The magnetization curve of the spin-½ Heisenberg diamond chain with bonds between its nodes

Each cell n ∈ ℤ has spins aₙ, bₙ and cₙ of length ½ (ħ = 1), and

H = H₀ − h Sᶻ_total, with H₀ = Σₙ [aₙ·bₙ + aₙ·cₙ + bₙ·aₙ₊₁ + cₙ·aₙ₊₁ + bₙ·cₙ + 2 aₙ·aₙ₊₁].

Bound M, the ground state's Sᶻ per cell, for h ≥ 0.

Bounds on energies, M and h are rounded outwards (lower ones down, upper ones up). Widths come from the printed bounds.

Let e(h) be the ground-state energy per cell. At h = 4.5, the translates of

K = a₁·b₁ + a₁·c₁ + b₁·a₂ + c₁·a₂ + b₁·c₁ + 2 a₁·a₂ − 2.25 aᶻ₁ − 2.25 aᶻ₂ − 4.5 bᶻ₁ − 4.5 cᶻ₁

add up to H. The sectors of K begin at 8.5 for total Sᶻ = −2 (1 state), 2 for −1 (4), −2.799 for 0 (6), −5.75 for 1 (4) and −5 for 2 (1). So e(4.5) ≥ −5.75.

Below, L ≤ e comes in the same way from clusters of up to ten spins, with the best added operator that cancels between translates. These are separate certificates, which are not printed, and L(4.5) = −5.402 improves on the bound from K. A matrix-product state with ⟨H₀⟩ ≤ ε and magnetization m (both rounded safely) gives e ≤ U = ε − hm, rounded up. Reversing all spins shows that M ≥ 0 for h > 0. A ground state at h is a trial state at h′, so (h′ − h)M ≤ U(h) − L(h′), and the best h′ on each side gives the last column. A cluster certificate proves M = 1.5 for h > 6.001.

h | ε | m | U | L | proved M
0 | −1.6361 | 0 | −1.6361 | −1.75001 | within ±0.17
0.5 | −1.6287 | 0.0288 | −1.6431 | −1.75001 | 0 to 0.32
1 | −0.8495 | 0.8951 | −1.7446 | −1.8 | 0 to 1.03
1.5 | −0.7873 | 0.9456 | −2.2057 | −2.285 | 0.81 to 1.05
2 | −0.7218 | 0.9832 | −2.6882 | −2.784 | 0.88 to 1.08
2.5 | −0.6603 | 1.0106 | −3.1868 | −3.284 | 0.92 to 1.10
3 | −0.5712 | 1.043 | −3.7002 | −3.787 | 0.95 to 1.14
3.5 | −0.4553 | 1.0786 | −4.2304 | −4.298 | 0.97 to 1.18
4 | −0.3069 | 1.1181 | −4.7793 | −4.836 | 0.99 to 1.23
4.5 | −0.1143 | 1.1634 | −5.3496 | −5.402 | 1.05 to 1.27
5 | 0.1466 | 1.2182 | −5.9444 | −6.001 | 1.10 to 1.31
5.5 | 0.5391 | 1.2927 | −6.5707 | −6.62501 | 1.16 to 1.36
6 | 1.75001 | 1.5 | −7.24999 | −7.25001 | 1.24 to 1.5
6.5 | 1.75 | 1.5 | −8 | −8 | 1.5

The trial magnetization rises at every step of this grid until it saturates.

At h = 3, the rows 1 and 4.5 give (−1.8 + 3.7002)/2 ≤ M ≤ (−3.7002 + 5.402)/1.5. That interval depends on the cluster (a run of sites in the order a₁, b₁, c₁, a₂, …) as follows.

best of up to three clusters of each length, by the sum of both L | L(1) | L(4.5) | M(3) | width, as a part of saturation | time
a₁…a₂ | −2.25001 | −5.75 | 0.72 to 1.37 | 43% | 0.06 s
a₁…b₂ | −2.25001 | −5.75001 | 0.72 to 1.37 | 43% | 0.06 s
a₁…c₂ | −2.25001 | −5.75001 | 0.72 to 1.37 | 43% | 0.1 s
a₁…a₃ | −1.865 | −5.50001 | 0.91 to 1.20 | 19% | 0.1 s
a₁…b₃ | −1.853 | −5.50001 | 0.92 to 1.20 | 19% | 0.5 s
a₁…c₃ | −1.839 | −5.50001 | 0.93 to 1.20 | 18% | 2 s
first table (up to 10 spins) | −1.8 | −5.402 | 0.95 to 1.14 | 13% | 8 s

The rounded table can't prove an exactly flat plateau, but it limits how wide one can be. A state of magnetization M has ⟨H₀⟩ ≥ L + hM for every row of the first table. To be a ground state it must lie at or below every trial energy, which is possible only between the fields listed here for chosen values of M.

M | ⟨H₀⟩ ≥ | lowest h | highest h
0 | −1.75001 | 0 | (−0.8495 + 1.75001)/0.8951 ≤ 1.01
1/2 | −1.3 | (−1.3 + 1.6287)/(0.5 − 0.0288) ≥ 0.69 | (−0.8495 + 1.3)/(0.8951 − 0.5) ≤ 1.15
1 | −0.784 | (−0.784 + 1.6287)/(1 − 0.0288) ≥ 0.86 | (−0.3069 + 0.784)/(1.1181 − 1) ≤ 4.04